The hyperfine ground state of a colour centre with 6 nuclei

A spin 1/2, S₁, has H = Σ A S₁·I (model values, MHz) with 1 × ¹⁵N (I = 1/2, A = 30), 3 × ¹³C (I = 1/2, A = 24) and 2 × ¹³C (I = 1/2, A = −1). Bound the lowest energy E₀.

Bounds are rounded outwards (lower ones down, upper ones up), term by term in the sums for δ. Errors come from the printed bounds.

E₀ is at least the sum of the minima of H's parts, and for spins a ≤ b a dot product lies between −a(b+1) and ab. Nucleus by nucleus, E₀ ≥ −30×(1/2)×(1/2 + 1) − 3×24×(1/2)×(1/2 + 1) − 2×1×(1/2)×(1/2) = −77.

Call the groups' total spins S₂ to S₄. A star of bonds has no sign problem, so by Perron–Frobenius the ground state has each at its largest size, K = 1/2 for S₂, 3×1/2 = 3/2 for S₃ and 2×1/2 = 1 for S₄. Lieb–Mattis gives its total spin, S = |1/2 + 3/2 − 1 − 1/2| = 1/2. The collinear state gives E₀ ≤ −(1/2)×(30×1/2 + 24×3/2 + 1×1) = −26, and group by group E₀ ≥ −30×(1/2)×(1/2 + 1) − 24×(1/2)×(3/2 + 1) − 1×(1/2)×1 = −53.

Slice the couplings into nested layers, each with one coupling to a sum of spins S(…):
  6 S₁·S₂ ≥ −6×(1/2)×(1/2 + 1) = −4.5
  24 S₁·S(2,3) ≥ −24×(1/2)×(2 + 1) = −36
  −S₁·S₄ ≥ −1×(1/2)×1 = −0.5
So E₀ ≥ −41.

The negative couplings give at least −0.5, and the positive ones can be treated better. For spin 1/2 and A > 0 the ground state has every group up and the central spin down, mixed with single flip-flops. Its energy is −ΣAK/2 − δ, where the secular equation reads δ = Σ A²K/(2ΣAK + 2δ − A). Here 2ΣAK = 102 and A²K = 30²×1/2 = 450, 24²×3/2 = 864. The right side falls with δ, so upper and lower bounds alternate, starting from half the largest A:
  δ ≤ 15 gives δ ≥ 450/102 + 864/108 ≥ 4.41 + 8 = 12.41
  δ ≥ 12.41 gives δ ≤ 450/96.82 + 864/102.82 ≤ 4.65 + 8.41 = 13.06
  δ ≤ 13.06 gives δ ≥ 450/98.12 + 864/104.12 ≥ 4.586 + 8.298 = 12.884
  δ ≥ 12.884 gives δ ≤ 450/97.768 + 864/103.768 ≤ 4.603 + 8.327 = 12.93
So E₀ ≥ −0.5 − (102/4 + 12.93) = −38.93.

From above, couple spins of sizes a and b to c (a ⊗ b → c), step by step. In a coupled state Sᵢ acts as gᵢS(X) (projection theorem), with g = 1 at first. Joining X to Y adds the energy G times the product S(X)·S(Y), where G = Σ A gᵢgⱼ over the bonds between them:
  Align S(1,4) to 3/2: g = 1/3 for spin 1/2 and 2/3 for spin 1, inner bonds −1×0.5 = −0.5.
  Align S(2,3) to 2: g = 1/4 for spin 1/2 and 3/4 for spin 3/2.
  S(1,4) with S(2,3), 3/2 ⊗ 2 → 1/2: product (0.75 − 3.75 − 6)/2 = −4.5, G = 30×(1/4)×(1/3) + 24×(1/3)×(3/4) = 8.5, energy −38.25.
So E₀ ≤ −0.5 − 38.25 = −38.75, with S = 1/2.

Diagonalizing 11 states certifies −38.916 ≤ E₀ ≤ −38.915 MHz. Measured from the upper end, and relative to the 12.915 that it gains below the collinear state, the errors are 295% for nuclei, 109% for groups, 16% for layers, 0.12% for δ and 1.3% for the coupled state. At total Sᶻ = 1/2, ⟨Sᶻ⟩ ≈ −0.165 for S₁, 0.236 for S₂, 0.763 for S₃ and −0.333 for S₄, which add up to it apart from rounding.